Diffusion coefficient of a generalized exclusion process with up to 3 particles a site

Each site of an infinite chain holds 0 to 3 particles. Strings of adjacent sites change at these rates:
10 ⇌ 01: 1 both ways
11 ⇌ 02: 2 both ways
12 ⇌ 03: 3 both ways
20 ⇌ 11: 2 both ways
21 ⇌ 12: 4 both ways
22 ⇌ 13: 4 both ways
30 ⇌ 21: 3 both ways
31 ⇌ 22: 4 both ways
32 ⇌ 23: 4 both ways
In equilibrium the sites are independent, and 0, 1, 2, 3 have probabilities 1/15, 2/15, 4/15, 8/15. Particles are conserved, so there is no gap: if nothing else is conserved, hydrodynamics predicts that a wave of small wave number k relaxes at the rate Dk². Bound the Green–Kubo coefficient D.

Bounds are rounded outwards (lower ones down, upper ones up). Percentages come from the printed bounds, and the one after “at least” is rounded down.

The density is 34/15, and the particle number's variance per site is χ = 194/225. By the Varadhan–Spohn formula, Dχ is the infimum of ΣPc(d + δG)². The sum is over the forward moves, of probability P, rate c and particle displacement d, and δG is the change in any weighted count G of local patterns. G = 0 gives Dχ ≤ (2/225) + (4/225)(2) + (8/225)(3) + (4/225)(2) + (8/225)(4) + (16/225)(4) + (8/225)(3) + (16/225)(4) + (32/225)(4) = 118/75, so D ≤ 177/97.

Upper bounds. Let N count a pattern, with * for any site. Scaling one count optimally removes b²/A, where b = ΣPc·d·δG and A = ΣPc·δG². For G = N(23) − N(32), the flux Pc, in units of 1/50625, splits by (d, δG) as (1, −1): 19392, (1, 0): 39266, (1, 1): 17792, (1, 2): 3200. The distinct gains from a pattern of up to 2 sites that contains no 0, alone or less its mirror image:
G | b | A | D ≤
N(12) | 64/3375 | 0.4832 | 1.824
N(13) | −32/3375 | 0.7648 | 1.825
N(23) | 32/675 | 0.7541 | 1.822
N(12) − N(21) | 128/3375 | 352/405 | 1.823
N(13) − N(31) | −64/3375 | 0.8369 | 1.825
N(23) − N(32) | 64/675 | 0.9873 | 1.815
Together, N(23) − N(32) and N(13) − N(31) have A = [[49984,−39296], [−39296,42368]]/50625 and b = (64/675, −64/3375). The weights −A⁻¹b = (−0.289, −0.245) remove b·A⁻¹b, and give D ≤ 1.799.

Lower bounds. Take other reversible rates a, of either sign, on the same moves, such that forward minus backward rates in a window equal h(window less its last site) − h(window less its first). Then ΣPa·δG = 0 for every G, and Cauchy–Schwarz gives Dχ ≥ (ΣPad)²/Σ(Pa²/c).
With each rule padded to 2 sites, take a = 1 for 10→01, 2 for 11→02, 12 for 12→03, 2 for 20→11, 13 for 21→12, 11 for 22→13, 12 for 30→21, 11 for 31→22, 10 for 32→23. Then h = [1] + 2[2] + 12[3], where brackets test a pattern. So Dχ ≥ (986/225)²/(964/75), and D ≥ 1.732.

Optimizing over all patterns, or all such rates, within a window:
sites | independent choices of a | D ≥ | D ≤ | seconds
2 | 3 | 1.732 | 1.7983 | <0.01
3 | 3 | 1.732 | 1.7961 | 0.05
4 | 24 | 1.7907 | 1.7958 | 1
5 | 78 | 1.7918 | – | 1

So 1.7918 ≤ D ≤ 1.7958, a width of 0.22% of the upper bound. The uncorrelated estimate G = 0 is too high by at least 1.6%. With the same rates at other densities (a on 4 sites, G on 3):
density | bound from G = 0 | D ≥ | D ≤
258/935 | 1.022 | 1.016 | 1.017
66/65 | 1.188 | 1.158 | 1.161
726/259 | 2.868 | 2.860 | 2.862
18162/6175 | 3.571 | 3.569 | 3.570